Entropy of the six-colouring problem on the NbO net

The infinite NbO net has sites A, B and C in each cell (x,y,z). The bonds are A–B, A–B(−1,−1,0), A–C, A–C(−1,0,−1), B–C(0,1,0), B–C(0,0,−1) and their translates, where a bare letter means cell 0. Each site has one of the colours a, b, c, d, e, f, and δᵢⱼ is 1 for equal colours and 0 otherwise. The Boltzmann weight has a factor (1 − δᵢⱼ) for each bond. Z sums these weights on a box of N sites with free boundaries. Bound p = lim (ln Z)/N, the entropy per site.

Bounds are rounded outwards (lower ones down, upper ones up). Gaps and percentages come from the printed numbers.

Label sublattices by x + y + z mod 2, and give the states a, b, c, d, e, f independent probabilities (1/3, 1/3, 0, 0, 1/3, 0) on A₀, B₁ and C₁; (0, 0, 1/3, 1/3, 0, 1/3) on A₁, B₀ and C₀, which breaks no exclusion. No state has an entropy above p, so p ≥ 1.0986.

Order the sites by z, then y, then x, then letter, and write the weight as a product of one factor W per site, which depends on that site and on a few earlier ones, its shield. Summing over the last site turns its W into a number R(shield), and so on backwards, so each site multiplies Z by between min R and max R. Moving a positive factor from some sites in one W to their translates in another leaves p unchanged, and can make R more even. Each site is numbered 0, and its shield 1, 2, … is the first k of its list.
A: B(−1,−1,0), C(−1,0,−1), B(0,−1,0), C(0,0,−1), C(0,1,−1), C(−1,0,0), C(0,−1,0), B(−1,0,0)
B: A, C(0,0,−1), C(0,1,−1), C(1,1,−1), B(−1,0,0), C(−1,1,−1), C(1,2,−1), C(1,0,−1)
C: A, B(0,−1,0), C(−1,0,0), C(0,−1,0), C(−1,−1,0), B, B(1,−1,0), C(1,−1,0)
Shield states are listed up to permuting the colours. States that break an exclusion within the shield cannot occur, and are left out.

With nothing moved, only the sites that interact with site 0 matter.
A: W = (1 − δ₀₁)(1 − δ₀₂), so R(aa) = 5, R(ab) = 4.
B: W = (1 − δ₀₁)(1 − δ₀₂), so R(aa) = 5, R(ab) = 4.
C: W = (1 − δ₀₁)(1 − δ₀₂), so R(aa) = 5, R(ab) = 4.
Hence 4 × 4 × 4 ≤ e^(3p) ≤ 5 × 5 × 5, and 1.386 ≤ p ≤ 1.610.

At k = 3, move factors from 1,2 of A to 0,3 of B and 1,2 of C to 0,3 of A.
A: W = (1 − δ₀₁)(1 − δ₀₂) · (4/5)^(−δ₀₃ + δ₁₂), so R(aaa) = R(aba) = R(abb) = 5×4/5 = 4, R(aab) = 1 + 4×4/5 = 21/5, R(abc) = 5/4 + 3 = 17/4.
B: W = (1 − δ₀₁)(1 − δ₀₂) · (5/4)^δ₀₃, so R(aaa) = 5, R(aab) = 5/4 + 4 = 21/4, R(aba) = R(abb) = 4, R(abc) = 5/4 + 3 = 17/4.
C: W = (1 − δ₀₁)(1 − δ₀₂) · (4/5)^δ₁₂, and R = 5×4/5 = 4 always.
Hence 4 × 4 × 4 ≤ e^(3p) ≤ 17/4 × 21/4 × 4, and 1.386 ≤ p ≤ 1.498.

At k = 4, move factors from 1,2 of A to 0,3 of B; 1,4 of A to 0,4 of B; 2,4 of A to 3,0 of C; 1,2 of B to 0,4 of A and 1,2 of C to 0,3 of A.
A: W = (1 − δ₀₁)(1 − δ₀₂) · (4/5)^(−δ₀₃ − δ₀₄ + δ₁₂) · (22/21)^(δ₁₄ + δ₂₄), so R(aaaa) = 1936/441, R(aaab) = 21/5, R(aaba) = 484/441 + 4×1936/2205 = 484/105, R(aabb) = 89/20, R(aabc) = 22/5, R(abac) = R(abbc) = 17/4, R(abca) = R(abcb) = 187/42, R(abcc) = 73/16, R(abcd) = 9/2, and otherwise R = 88/21.
B: W = (1 − δ₀₁)(1 − δ₀₂) · (5/4)^(δ₀₃ − δ₁₂) · (21/22)^δ₀₄, so R(aaab) = 218/55, R(aaba) = 21/5, R(aabb) = 457/110, R(aabc) = 229/55, R(abac) = R(abbc) = 21/22 + 3 = 87/22, R(abca) = R(abcb) = 5/4 + 3 = 17/4, R(abcc) = 369/88, R(abcd) = 185/44, and otherwise R = 4.
C: W = (1 − δ₀₁)(1 − δ₀₂) · (21/22)^δ₀₃ · (4/5)^δ₁₂, so R(aaba) = R(aabb) = R(aabc) = 42/55 + 4×4/5 = 218/55, R(abca) = R(abcb) = R(abcc) = R(abcd) = 21/22 + 3 = 87/22, and otherwise R = 4.
Hence 88/21 × 87/22 × 87/22 ≤ e^(3p) ≤ 484/105 × 17/4 × 4, and 1.394 ≤ p ≤ 1.454.

Next, arbitrary moved factors are optimized for each side separately, the lower one by a local search. The upper bound is then the Markov entropy decomposition, which replaces the entropy per site by that of a site given its shield. Gaps are relative to Δ ≈ 1.43, the midpoint of the best bounds.
k | shield states | p ≥ | p ≤ | gap/Δ | time
2 | 6 | 1.386 | 1.610 | 16% | 0.07 s
3 | 15 | 1.386 | 1.497 | 7.8% | 0.1 s
4 | 45 | 1.397 | 1.444 | 3.3% | 0.1 s
5 | 156 | 1.408 | 1.444 | 2.5% | 0.2 s
6 | 505 | 1.419 | 1.444 | 1.7% | 0.3 s
7 | 2,222 | 1.419 | 1.437 | 1.3% | 0.8 s
8 | 9,908 | 1.420 | 1.435 | 1.0% | 6 s

Adding C(0,0,−1) for A, C(1,1,−1) for B and C(0,−1,0) for C at k = 4 divides the gap by 2.4, while adding B(−1,0,0) for A, C(1,0,−1) for B and C(1,−1,0) for C at k = 8 removes 17% of it. The Bethe approximation, 1.4271, is not excluded by the bounds. At k = 6, the upper bound is 1.610 with nothing moved, no better with one-site factors and 1.444 with pairs, as with all factors.